A four-state model of the occupation of π₄ in cyclopentadienone, bounded by hand

Cyclopentadienone, C₅H₄O, is the planar ring C(O)–CH–CH–CH–CH, numbered 1 to 5 in that order, with O6 on C1. The ring atoms lie on a circle in the yz plane, with z pointing from its centre to C1 and numbers increasing from +z towards +y, and outside bonds are radial. Its bonds, and their symmetric copies, are C1–C2 = 1.51, C2–C3 = 1.35, C3–C4 = 1.49, C1–O6 = 1.21 and C–H = 1.09 Å. Take the Coulomb Hamiltonian Ĥ of 6 π electrons (36 more are frozen) in 6 orbitals: π₁² π₂² π₃² of Hartree–Fock (RHF) in cc-pVDZ, and the 3 virtual π combinations closest to the STO-3G space. A is the occupation of π₄, the number of electrons in that orbital.

Keep only the RHF determinant Φ and the normalized parts π₂² → π₄² of ĤΦ, π₂ π₃ → π₄ π₅ of ĤΦ and π₃² → π₅² of ĤΦ. In that order, rounding defines a finite model. With rows separated by semicolons, the energy above Φ's, in 0.01 Eh, is
H = [0, 7, 9, 8; 7, 66, −5, 0; 9, −5, 87, −5; 8, 0, −5, 87],
and A = 0.1B, with
B = [0, 0, 0, 0; 0, 20, 0, 0; 0, 0, 10, 0; 0, 0, 0, 0].
Enclose ⟨B⟩ in the lowest eigenvector ψ of H, whose eigenvalue is E₀. Bounds are rounded outwards.

The bounds on s² and 2sΔ, and the second proof's energy U, are rounded up before they are used. Widths and the percentage come from the printed numbers.

Without its first row and column, H has Gershgorin discs that start at 66 − 5 = 61, 87 − 5 − 5 = 77 and 87 − 5 = 82. By interlacing, its second eigenvalue is at least β = 61. The discs of B give 0 ≤ B ≤ 20. A trial vector with mean energy U and variance σ² is within an angle of ψ whose sine s obeys s² ≤ σ²/(σ² + (β − U)²). If B has mean b and variance Δ² in it, splitting ψ along and across it gives b − 2sΔ − s²(b − 0) ≤ ⟨B⟩ ≤ b + 2sΔ + s²(20 − b).

Φ itself has U = b = 0, σ² = 7² + 9² + 8² = 194 and Δ² = 0. So s² ≤ 194/(194 + 61²) ≈ 0.0496, 2sΔ ≤ 0, and ⟨B⟩ lies in [0.00, 1.00].

First-order perturbation theory gives (1, −7/66, −9/87, −8/87), and 20 times that rounds to v = (20, −2, −2, −2). Then v·v = 412, Hv = (−48, 18, 26, −4) and Bv = (0, −40, −20, 0), so U = −1040/412 ≈ −2.52427, σ² = 3320/412 − U² ≈ 1.6863, b = 120/412 ≈ 0.291 and Δ² = 2000/412 − b² ≈ 4.770. So s² ≤ 1.6863/(1.6863 + 63.524²) ≈ 0.000418, 2sΔ ≤ 0.0894, and ⟨B⟩ lies in [0.20, 0.39].

Correcting each entry but the first by its residual over H_ii − U gives (20, −2 − 13/68.5, −2 − 21/89.5, −2 + 9/89.5), and 5 times that rounds to v = (100, −11, −11, −9). Then v·v = 10323, Hv = (−248, 29, 43, 72) and Bv = (0, −220, −110, 0), so U = −26240/10323 ≈ −2.541897, σ² = 69378/10323 − U² ≈ 0.25948, b = 3630/10323 ≈ 0.352 and Δ² = 60500/10323 − b² ≈ 5.737. So s² ≤ 0.25948/(0.25948 + 63.542²) ≈ 6.43×10⁻⁵, 2sΔ ≤ 0.0385, and ⟨B⟩ lies in [0.313, 0.392].

A second proof needs no gap. If H + λB − L is positive, its mean in ψ gives λ⟨B⟩ ≥ L − E₀ ≥ L − U, with U = −2.5418 from the last v. Each L is just under the lowest eigenvalue of H + λB, found numerically, at the best of 12 round λ of each sign. For λ = 0.2 and L = −2.4768 that matrix is [2.4768, 7, 9, 8; 7, 72.4768, −5, 0; 9, −5, 91.4768, −5; 8, 0, −5, 89.4768]. Eliminating from the last row up, exactly but shown rounded, leaves [1.76153, 7, 9.44704; 7, 72.4768, −5; 9.44704, −5, 91.1974], then [0.78292, 7.51794; 7.51794, 72.20267], and finally 0.78292 − 7.51794²/72.20267 ≈ 0.0001. All pivots are positive, so ⟨B⟩ ≥ (−2.4768 + 2.5418)/0.2 = 0.325.

For λ = −0.2 and L = −2.6198 that matrix is [2.6198, 7, 9, 8; 7, 64.6198, −5, 0; 9, −5, 87.6198, −5; 8, 0, −5, 89.6198]. Eliminating from the last row up, exactly but shown rounded, leaves [1.90567, 7, 9.44633; 7, 64.6198, −5; 9.44633, −5, 87.34084], then [0.88401, 7.54077; 7.54077, 64.33357], and finally 0.88401 − 7.54077²/64.33357 ≈ 0.0001. All pivots are positive, so ⟨B⟩ ≤ (−2.6198 + 2.5418)/(−0.2) = 0.39.

The second proof's interval is 1.2 times narrower than the overlap of the first's intervals. Together they put ⟨B⟩ in [0.325, 0.39], and this model's ⟨A⟩ in [0.0325, 0.039]. Diagonalization (uncertified) gives E₀ = −2.5449, a second eigenvalue of 66.0 against β = 61, and ⟨B⟩ = 0.357, of whose size the width is 18%. With all ¹A₁ states of these orbitals, ⟨A⟩ would be 0.11; the bounds cover neither the truncation nor the rounding.